The order of the low levels of BHeH⁶⁺ (equilateral triangle, R = 1 bohr)

Two electrons move in the continuum around fixed nuclei: B, He and H form an equilateral triangle of side R, where R = 1. In atomic units Ĥ = h₁ + h₂ + 1/r₁₂, with h = −∇²/2 − 5/r_B − 2/r_He − 1/r_H. Energies omit the nuclear repulsion, 2/1 + 5/1 + 10/1 = 17. The point group is Cs, with B at (0.33, 0, 0), He at (−0.61, 0.33, 0) and H at (−0.43, −0.65, 0). Levels are numbered 1¹A′, 2¹A′, … in each sector. How much of their order can be proved?

Bounds are rounded outwards (lower ones down, upper ones up). Gaps come from the printed numbers.

The states of h below −1.5 are counted by the eigenvalues above 1 of its Birman–Schwinger kernel. Expanding that in 1950 Sturmians, with a bound on the rest, shows that eigenvalue number 31 is at most 0.966, so there are only 30: 20×a′ + 10×a″. Gaussian orbitals |i⟩ approximate those, and 6×a′ + 2×a″ more allow for correlation. Bounds on their residuals prove h ≥ Σ eᵢ|i⟩⟨i| − 1.5(1 − P), where P projects on all 38. These are the main ones used below, with their radius about the centre of charge, their mean inverse distance from each kind of centre (which shows where they sit) and their e:

orbital | √⟨r²⟩ | ⟨1/r_B⟩ | ⟨1/r_He⟩ | ⟨1/r_H⟩ | e
1a′ | 0.467 | 4.98 | 1.02 | 1.02 | −15.538
2a′ | 0.808 | 1.35 | 2.23 | 1.23 | −7.781
3a′ | 0.936 | 1.31 | 1.05 | 1.45 | −6.129
1a″ | 0.959 | 1.37 | 0.95 | 0.91 | −5.711
4a′ | 1.3 | 1.37 | 0.68 | 0.70 | −5.066
5a′ | 1.2 | 1.09 | 1.29 | 0.90 | −4.093
6a′ | 1.4 | 0.92 | 0.88 | 1.06 | −3.731

Without repulsion a configuration has its bare energy, the sum of its e. A state with an electron outside P is only known to lie above −15.538 − 1.5 = −17.038, a ceiling on every bound from these orbitals. Bazley's projection restores part of the repulsion: by Cauchy–Schwarz, 1/r₁₂ is at least the operator that is (Q r₁₂ Q)⁻¹ on a set Q of configurations and 0 elsewhere, so that replacement lowers every level. Here Q holds all 1444 products, and the true Ĥ in the same space gives upper bounds (19 s). Each gap is relative to the level's distance below the one-electron ion at −15.530.

level | leading configuration (uncertified) | its bare energy | lower | upper | gap
1¹A′ | (1a′)² 98% | −15.538 − 15.538 = −31.076 | −28.401 | −28.098 | 2.4%
1³A′ | 1a′ 2a′ 99% | −15.538 − 7.781 = −23.319 | −22.240 | −22.207 | 0.49%
2¹A′ | 1a′ 2a′ 98% | −15.538 − 7.781 = −23.319 | −22.082 | −22.000 | 1.3%
2³A′ | 1a′ 3a′ 98% | −15.538 − 6.129 = −21.667 | −20.553 | −20.518 | 0.70%
3¹A′ | 1a′ 3a′ 97% | −15.538 − 6.129 = −21.667 | −20.453 | −20.387 | 1.4%
1³A″ | 1a′ 1a″ 98% | −15.538 − 5.711 = −21.249 | −20.108 | −20.071 | 0.81%
1¹A″ | 1a′ 1a″ 96% | −15.538 − 5.711 = −21.249 | −20.002 | −19.927 | 1.7%
3³A′ | 1a′ 4a′ 97% | −15.538 − 5.066 = −20.604 | −19.582 | −19.551 | 0.77%
4¹A′ | 1a′ 4a′ 95% | −15.538 − 5.066 = −20.604 | −19.458 | −19.378 | 2.1%
4³A′ | 1a′ 5a′ 95% | −15.538 − 4.093 = −19.631 | −18.725 | −18.671 | 1.7%
5¹A′ | 1a′ 5a′ 94% | −15.538 − 4.093 = −19.631 | −18.668 | −18.578 | 3.0%
5³A′ | 1a′ 6a′ 90% | −15.538 − 3.731 = −19.269 | −18.501 | −18.462 | 1.3%

The same calculation puts every other level at −18.460 or above, so exactly 6·1 + 6·3 = 24 states lie lower, counting each level's spin and spatial degeneracy. The proved order is 1¹A′ < 1³A′ < 2¹A′ < 2³A′ < 3¹A′ < 1³A″ < 1¹A″ < 3³A′ < 4¹A′ < 4³A′ < 5¹A′ < 5³A′.

Separate Temple–Lehmann bounds with correlated Gaussians narrow 1¹A′ to [−28.1138333, −28.1138139], 1³A′ to [−22.210965, −22.210407], 2¹A′ to [−22.0170, −22.0082], 3¹A′ to [−20.414, −20.394], 1³A″ to [−20.076333, −20.075393] and 4¹A′ to [−19.423, −19.392].

Where one configuration makes up at least half of both a triplet and a singlet of the same symmetry, the best of these enclosures test Hund's rule. The means are those of the pure configuration in each spin:

configuration | levels | ⟨r₁₂⟩ | ⟨1/r₁₂⟩ | singlet − triplet | lower level
1a′ 2a′ | 1³A′, 2¹A′ | 1.02, 0.968 | 1.12, 1.36 | [0.193407, 0.202765] | triplet
1a′ 3a′ | 2³A′, 3¹A′ | 0.998, 0.940 | 1.18, 1.37 | [0.104, 0.159] | triplet
1a′ 1a″ | 1³A″, 1¹A″ | 0.977, 0.914 | 1.22, 1.43 | [0.073393, 0.149333] | triplet
1a′ 4a′ | 3³A′, 4¹A′ | 1.09, 1.06 | 1.09, 1.32 | [0.128, 0.190] | triplet
1a′ 5a′ | 4³A′, 5¹A′ | 1.25, 1.23 | 0.984, 1.10 | [0.003, 0.147] | triplet